How small can Sn³⁹⁺ be?

Sn³⁹⁺ (sodium-like tin) has 11 electrons and a fixed nucleus, with H = Σᵢ(−½∇ᵢ² − 50/rᵢ) + W (continuum, nonrelativistic, atomic units), where W sums 1/rᵢⱼ over 55 pairs. What do bounds on energies prove about ⟨Σrᵢ⟩, ⟨Σrᵢ²⟩ and ⟨Σ1/rᵢ²⟩ in an exact ground state, of energy E?

Bounds are rounded outwards (lower ones down, upper ones up), as are the two percentages that pin ⟨Σ1/rᵢ²⟩. The gap and percentages come from the printed numbers.

The Hartree–Fock determinant [Ne] 3s ²S gives E ≤ −4675.4. So for an observable A and any number t, a lower bound L on H + tA gives, in the ground state, t⟨A⟩ ≥ L − E ≥ L + 4675.4. Smearing the 11 electrons to Gaussians of width s lowers their repulsion, and their difference from a screening charge (charges q shaped like exp(−r²/a²)) has a positive Coulomb energy. Dropping that square gives Onsager's inequality W ≥ Σᵢu(rᵢ) − D, with u(r) = maxₛ[Σq erf(r/√(a² + s²))/r − 1/(√(2π)s)] and D = ΣΣqq′/√(π(a² + a′²)). That leaves independent electrons, whose lowest levels we add up. At t = 0, (q, a) = (1.7, 0.03), (6.2, 0.09), (3, 0.2) gives D ≤ 476.30 (the unrounded sum of self-energies near 38.4, 170, 18.0 and cross terms near 125, 28.5, 95.7). At a few radii, with one term for each Gaussian and the smeared electron's self-energy last, adding the terms as rounded:

r | best s | u(r) | screened charge 50 − ru
0.02 | 0.022 | 47 + 74 + 17 − 18 = 120 | 47.6
0.05 | 0.032 | 30.4 + 67.1 + 16.4 − 12.5 = 101.4 | 44.9
0.1 | 0.049 | 16.8 + 51.6 + 15.2 − 8.1 = 75.5 | 42.5
0.2 | 0.095 | 8.5 + 30.0 + 12.0 − 4.2 = 46.3 | 40.7
0.5 | 0.26 | 3.38 + 12.27 + 5.81 − 1.53 = 19.93 | 40.0

Lower bounds on the filled levels of −½∇² − 50/r + u are 1s² −1136.52, 2s² −242.83, 2p⁶ −235.37, 3s −100.03, so E ≥ −4270.95 − 476.30 ≥ −4747.3. That gap, 71.9 or 1.5% of the upper bound's size, gets divided by t, so t can't be small, while a large t distorts the atom.

The virial theorem puts the kinetic energy at T ≤ 4747.3. Hardy's inequality gives ⟨Σ1/rᵢ²⟩ ≤ 8T ≤ 37979. Filling oscillator shells, 2 × 1.5 + 6 × 2.5 + 3 × 3.5 = 28.5, gives ⟨Σrᵢ²⟩ ≥ 28.5²/2T ≥ 0.085. Filling hydrogenic ones gives ⟨Σ1/rᵢ⟩ ≤ 2√((2/2 + 8/8 + 1/18)T) ≤ 198, so ⟨Σrᵢ⟩ ≥ 11²/198 ≥ 0.61. Adding tA to the one-electron potential, and refitting the screening, gives, around the best t:

A | t | L | ⟨A⟩
Σ1/rᵢ² | −0.015 | −4944.1 | ≤ 17914
Σ1/rᵢ² | −0.03 | −5173.2 | ≤ 16594
Σ1/rᵢ² | −0.07 | −6051.1 | ≤ 19653
Σ1/rᵢ² | 0.02 | −4522.5 | ≥ 7645
Σ1/rᵢ² | 0.05 | −4245.4 | ≥ 8600
Σ1/rᵢ² | 0.1 | −3887.5 | ≥ 7879
Σrᵢ | 500 | −4177.8 | ≥ 0.99
Σrᵢ | 1000 | −3665.3 | ≥ 1.01
Σrᵢ | 2000 | −2723.0 | ≥ 0.97
Σrᵢ² | 1500 | −4502.5 | ≥ 0.115
Σrᵢ² | 3000 | −4306.1 | ≥ 0.123
Σrᵢ² | 7000 | −3864.2 | ≥ 0.115

With the term 3000r², (q, a) = (1.5, 0.028), (4.6, 0.073), (4.9, 0.13) gives D ≤ 553.92 and, per electron, the lower bounds 1s² −1120.77, 2p⁶ −192.45, 2s² −187.94, 3d 20.01, so H + tA ≥ −3752.11 − 553.92 ≥ −4306.1. Hence ⟨Σrᵢ²⟩ ≥ (−4306.1 + 4675.4)/3000 ≥ 0.123. Compared with t = 0, this filling has 1 more in 3d, with 1 fewer in 3s.

With the term 1000r, (q, a) = (1.6, 0.028), (5.2, 0.075), (4.2, 0.13) gives D ≤ 572.94 and, per electron, the lower bounds 1s² −1090.92, 2p⁶ −128.28, 2s² −118.27, 3d 95.71, so H + tA ≥ −3092.35 − 572.94 ≥ −3665.3. Hence ⟨Σrᵢ⟩ ≥ (−3665.3 + 4675.4)/1000 ≥ 1.01.

The term −0.03/r² lowers the effective l of s states to √(¼ − 0.06) − ½ = −0.064. Then (q, a) = (1.8, 0.028), (6.2, 0.088), (3, 0.2) gives D ≤ 500.97 and, per electron, the lower bounds 1s² −1306.36, 2s² −259.87, 2p⁶ −239.23, 3s −104.30, so H + tA ≥ −4672.14 − 500.97 ≥ −5173.2. Hence ⟨Σ1/rᵢ²⟩ ≤ (−5173.2 + 4675.4)/(−0.03) ≤ 16594.

For comparison, per electron in the determinant's (not canonical) orbitals:

subshell | ⟨1/r²⟩ | ⟨r⟩ | ⟨r²⟩
1s | 4917 | 0.0304 | 0.00123
2s | 540 | 0.129 | 0.0193
2p | 178 | 0.110 | 0.0145
3s | 139 | 0.307 | 0.107
sum over all 11 | 12121 | 1.29 | 0.235

So ⟨Σ1/rᵢ²⟩, of which 1s supplies 81%, is pinned between 70% and 137% of the determinant's value. The bound on ⟨Σrᵢ⟩ reaches 78% (from T alone, 47%), and that on ⟨Σrᵢ²⟩, of which 3s supplies 46%, reaches 52% (from T alone, 36%). Neither gets an upper bound, since for t < 0 the energy is unbounded below.